A particle in a polyomino of 22 squares

· · · · A · ·
· · · B C D E
· · · F G H I
J K L M N O ·
· P Q R · · ·
S T U V · · ·

A to V are unit squares. Bound the lowest eigenvalue λ of the continuum −∇² in the lettered region, with ψ = 0 on its walls. Which shared edges matter most to the lower bound?

Bounds are rounded outwards (lower ones down, upper ones up). Gaps, losses and percentages come from the printed bounds.

Enlarging the region lowers λ, so the enclosing 7×6 box gives λ ≥ π²(1/49 + 1/36) ≥ 0.4755. Rounding it into a disc of the same area 22 also lowers it (Faber–Krahn), so λ ≥ 2.4048²π/22 ≥ 0.8258. Along a wall-to-wall chord of length ℓ, the kinetic energy is at least π²/ℓ² per unit probability. Summed over the axis-parallel chords through a point, 1/ℓ² is 1/36 + 1/25 = 61/900 in M; 1/36 + 1/16 = 13/144 in N; 1/25 + 1/16 = 41/400 in B, F and V; 1/16 + 1/16 = 1/8 in C and G; 1/36 + 1/9 = 5/36 in K, L and O; 1/25 + 1/9 = 34/225 in R; and no less in A, D, E, H, I, J, P, Q, S, T and U. So λ ≥ 61π²/900 ≥ 0.6689.

The inscribed 3×3 rectangle BCDFGHMNO gives λ ≤ 2π²/9 ≤ 2.194. A better trial state mixes the normalized ground states of three rectangles, each extended by zero: u₁ on BCDFGHMNO (3×3, level 2.194), u₂ on KLMPQRTUV (3×3, level 2.194) and u₃ on BCDEFGHI (4×2, level 3.085). Where they overlap, (∫uᵢuⱼ, ∫∇uᵢ·∇uⱼ) is (0.0118, −0.105) for u₁u₂; (0.722, 1.24) for u₁u₃. These are rounded to the safe side, and ψ = 5u₁ + 4u₂ + u₃ has ∫ψ² ≥ 49.692 and ∫|∇ψ|² ≤ 101.239, so λ ≤ 2.038.

Hersch's method gives each shared edge its own number p, and adds p∫ψ² over that edge to the energy on one side and −p∫ψ² on the other, which changes nothing in total. Each square then separates into intervals with these Robin coefficients at their ends (∞ at walls), and λ is at least the lowest square's level. The table gives each interval's two coefficients and its ground state, with rounded constants and coordinates measured within the square, and adds up the exact levels, each rounded down.

square | x ends: ground state | y ends: ground state | level ≥
A | (∞, ∞): sin(πx) | (−2.88, ∞): sinh(2.86(1−y)) | 9.869 − 8.187 = 1.682
B | (∞, −0.9): sin(0.542x) | (−0.51, ∞): sin(1.15(1−y)) | 0.294 + 1.333 = 1.627
C | (0.9, 0.45): cos(1.09x − 0.69) | (−0.53, 2.88): sin(0.675(1−y) + 0.23) | 1.177 + 0.455 = 1.632
D | (−0.45, 0.94): sin(0.240(1−x) + 0.25) | (−0.41, ∞): sin(1.26(1−y)) | 0.057 + 1.575 = 1.632
E | (−0.94, ∞): sin(0.422(1−x)) | (−0.46, ∞): sin(1.21(1−y)) | 0.177 + 1.455 = 1.632
F | (∞, −0.44): sin(1.23x) | (−0.24, 0.51): cos(0.368y + 0.58) | 1.503 + 0.135 = 1.638
G | (0.44, 0.36): cos(0.865x − 0.47) | (0.43, 0.53): cos(0.941y − 0.43) | 0.748 + 0.886 = 1.634
H | (−0.36, 1.5): sin(0.657(1−x) + 0.41) | (0.99, 0.41): cos(1.09y − 0.74) | 0.431 + 1.196 = 1.627
I | (−1.5, ∞): sinh(1.29(1−x)) | (∞, 0.46): sin(1.82y) | −1.659 + 3.307 = 1.648
J | (∞, −2.88): sinh(2.86x) | (∞, ∞): sin(πy) | −8.187 + 9.869 = 1.682
K | (2.88, −0.76): sinh(0.201x + 0.070) | (−0.37, ∞): sin(1.29(1−y)) | −0.041 + 1.668 = 1.627
L | (0.76, −0.69): sinh(0.667x + 1.4) | (−0.19, ∞): sin(1.44(1−y)) | −0.445 + 2.072 = 1.627
M | (0.69, 0.21): cos(0.891x − 0.66) | (0.71, 0.24): cos(0.916y − 0.66) | 0.793 + 0.838 = 1.631
N | (−0.21, 0.4): cos(0.316x + 0.59) | (∞, −0.43): sin(1.24y) | 0.099 + 1.527 = 1.626
O | (−0.4, ∞): sin(1.26(1−x)) | (∞, −0.99): sin(0.173y) | 1.598 + 0.029 = 1.627
P | (∞, −0.7): sin(0.921x) | (0.49, 0.37): cos(0.894y − 0.50) | 0.847 + 0.799 = 1.646
Q | (0.7, 0.18): cos(0.876x − 0.67) | (0.82, 0.19): cos(0.927y − 0.72) | 0.768 + 0.858 = 1.626
R | (−0.18, ∞): sin(1.45(1−x)) | (0.82, −0.71): sinh(0.675y + 1.2) | 2.093 − 0.456 = 1.637
S | (∞, −2.88): sinh(2.86x) | (∞, ∞): sin(πy) | −8.187 + 9.869 = 1.682
T | (2.88, −0.63): sin(0.497x + 0.17) | (∞, −0.49): sin(1.18y) | 0.247 + 1.382 = 1.629
U | (0.63, 0.6): cos(1.06x − 0.54) | (∞, −0.82): sin(0.722y) | 1.113 + 0.520 = 1.633
V | (−0.6, ∞): sin(1.05(1−x)) | (∞, −0.82): sin(0.722y) | 1.108 + 0.520 = 1.628

Hence λ ≥ 1.626, set by N and Q. Subdividing tightens this. Each row below uses the optimal p on its grid for the lower bound, and Rayleigh–Ritz with piecewise biquadratic functions for the upper one. Graded parts grow as 1:3:5:… from both ends.

parts per side | numbers p | functions | lower | upper | gap/upper | time
1 | 30 | 61 | 1.632 | 1.816 | 10% | 8 ms
2 equal | 148 | 297 | 1.713 | 1.802 | 4.9% | 20 ms
4 equal | 648 | 1297 | 1.756 | 1.796 | 2.2% | 70 ms
8 equal | 2704 | 5409 | 1.776 | 1.793 | 0.95% | 0.2 s
8 graded | 2704 | 5409 | 1.7821 | 1.7915 | 0.52% | 0.3 s
16 graded | 11040 | 22081 | 1.7886 | 1.7913 | 0.15% | 1.3 s

The certificate's 1.626 closes 83% of the gap between Faber–Krahn's 0.8258 and the upper bound 1.7913.

The undivided squares give 1.632 with optimal p. Here one edge at a time is held at p = 0, a plain Neumann cut, and the others are re-optimized.

edge | size of its best p | λ ≥ | loss
A–C | 2.89 | 1.479 | 0.153
H–I | 1.51 | 1.509 | 0.123
H–O | 0.99 | 1.532 | 0.100
C–G | 0.53 | 1.557 | 0.075
B–C | 0.90 | 1.571 | 0.061
F–G | 0.44 | 1.573 | 0.059
G–N | 0.43 | 1.573 | 0.059
Q–U | 0.82 | 1.580 | 0.052
M–R | 0.71 | 1.582 | 0.050
L–M | 0.69 | 1.584 | 0.048
G–H | 0.36 | 1.590 | 0.042
P–Q | 0.71 | 1.590 | 0.042
D–H | 0.41 | 1.604 | 0.028
C–D | 0.46 | 1.608 | 0.024

No other edge costs more than the last row.